Quantum Max Cut on a graph with 7 vertices and 10 edges

On 7 qubits, hᵢⱼ = (1 − SWAPᵢⱼ)/2 projects on a singlet. Bound the top eigenvalue λ of Σ hᵢⱼ over the 10 edges 1–2, 2–3, 2–4, 2–5, 2–6, 2–7, 4–5, 5–6, 5–7, 6–7.

Bounds are rounded outwards (lower ones down, upper ones up). Percentages come from the printed bounds, and the share of λ that the matching achieves is rounded down.

Any state's score bounds λ from below. A maximum cut, {1,3,4,6,7} | {2,5}, misses 2–5, 6–7, and scores 8/2 as a product state. Singlets on the matching 1–2, 4–5, 6–7 leave 1/4 on the other edges, and score 3 + 7/4 = 4.75.

From above, a star of d edges has Σh ≤ (d+1)/2, so the positive parts of 2⟨h⟩ − 1 form a fractional matching. Its dual, yᵢ + yⱼ ≥ 1 with y = 1 on {2,5,7} (0 elsewhere), gives λ ≤ (10 + 3)/2 = 6.5.

Squares of Hermitian operators are nonnegative, and expand by h² = h and {hᵢⱼ, hᵢₖ} = (hᵢⱼ + hᵢₖ − hⱼₖ)/2.
  (4 − 2(h₁₂ + h₂₃) − (h₂₆ + h₂₇))² = 16 − 8(h₁₂ + h₂₃) − 4.5(h₂₆ + h₂₇) − 2h₁₃ − (h₁₆ + h₁₇ + h₃₆ + h₃₇) − 0.5h₆₇, weight 2
  (9 − 4(h₁₂ + h₂₃) − h₂₄ − 3(h₂₆ + h₂₇))² = 81 − 34(h₁₂ + h₂₃) − 10h₂₄ − 27(h₂₆ + h₂₇) − 8h₁₃ − 2(h₁₄ + h₃₄) − 6(h₁₆ + h₁₇ + h₃₆ + h₃₇) − 1.5(h₄₆ + h₄₇) − 4.5h₆₇, weight 2
  (2 − (h₂₅ + h₄₅ + h₅₆ + h₅₇))² = 4 − 1.5(h₂₅ + h₄₅ + h₅₆ + h₅₇) − 0.5(h₂₄ + h₂₆ + h₂₇ + h₄₆ + h₄₇ + h₆₇), weight 20
  (3 − 2(h₂₄ + h₂₅ + h₄₅))² = 9 − 6(h₂₄ + h₂₅ + h₄₅), weight 9
  (3 − 2(h₂₆ + h₂₇ + h₆₇))² = 9 − 6(h₂₆ + h₂₇ + h₆₇), weight 2
  (3 − 2(h₅₆ + h₅₇ + h₆₇))² = 9 − 6(h₅₆ + h₅₇ + h₆₇), weight 9
The weighted sum is ≥ 0, with constant 2×16 + 2×81 + 20×4 + 9×9 + 2×9 + 9×9 = 454. Dropping non-edges, each coefficient of −h should reach 84:
  1–2, 2–3: 2×8 + 2×34 = 84
  2–4: 2×10 + 20×0.5 + 9×6 = 84
  2–5: 20×1.5 + 9×6 = 84
  2–6, 2–7: 2×4.5 + 2×27 + 20×0.5 + 2×6 = 85
  4–5: 20×1.5 + 9×6 = 84
  5–6, 5–7: 20×1.5 + 9×6 = 84
  6–7: 2×0.5 + 2×4.5 + 20×0.5 + 2×6 + 9×6 = 86
So λ ≤ 454/84 < 5.4048.

Diagonalization certifies 4.99999 ≤ λ ≤ 5.00001. Measured from the lower end, the stars are 30% off and these squares 8.1%. At level k of a hierarchy, a semidefinite program finds the best sum of squares of degree-k polynomials in Paulis or swaps:
  Pauli level 1 (12 moments): λ ≤ 7.0001, 40% off
  swap level 1 (53 moments): λ ≤ 5.0530, 1.1% off
  Pauli level 2 (53 moments): λ ≤ 5.0287, 0.57% off
  swap level 2 (89 moments, 0.3 s): λ ≤ 5.00001, <0.001% off

Uncertified ⟨h⟩ at swap level 1 (in brackets, one of several top eigenstates, symmetrized), for one edge of each symmetry class: 0.66 (0.75) on 1–2, 0.44 (0.25) on 2–4, 0.14 (0.25) on 2–5, 0.45 (0.25) on 2–6, 0.83 (1.00) on 4–5, 0.48 (0.25) on 5–6, 0.46 (1.00) on 6–7.

Total spin 7/2 scores 0. For each lower total spin S, the top eigenvalue, and its bound from swap level 1 with ⟨hS²⟩ = S(S+1)⟨h⟩ imposed:
  S = 5/2, irrep [6,1], dimension 7 − 1 = 6: 3.5; bound 3.501
  S = 3/2, irrep [5,2], dimension 21 − 7 = 14: 5; bound 5.001
  S = 1/2, irrep [4,3], dimension 35 − 21 = 14: 5; bound 5.001
Only S = 1/2 and 3/2 have bounds reaching λ.

By the printed squares alone, the matching achieves 4.75/5.4048 ≥ 87.8% of λ.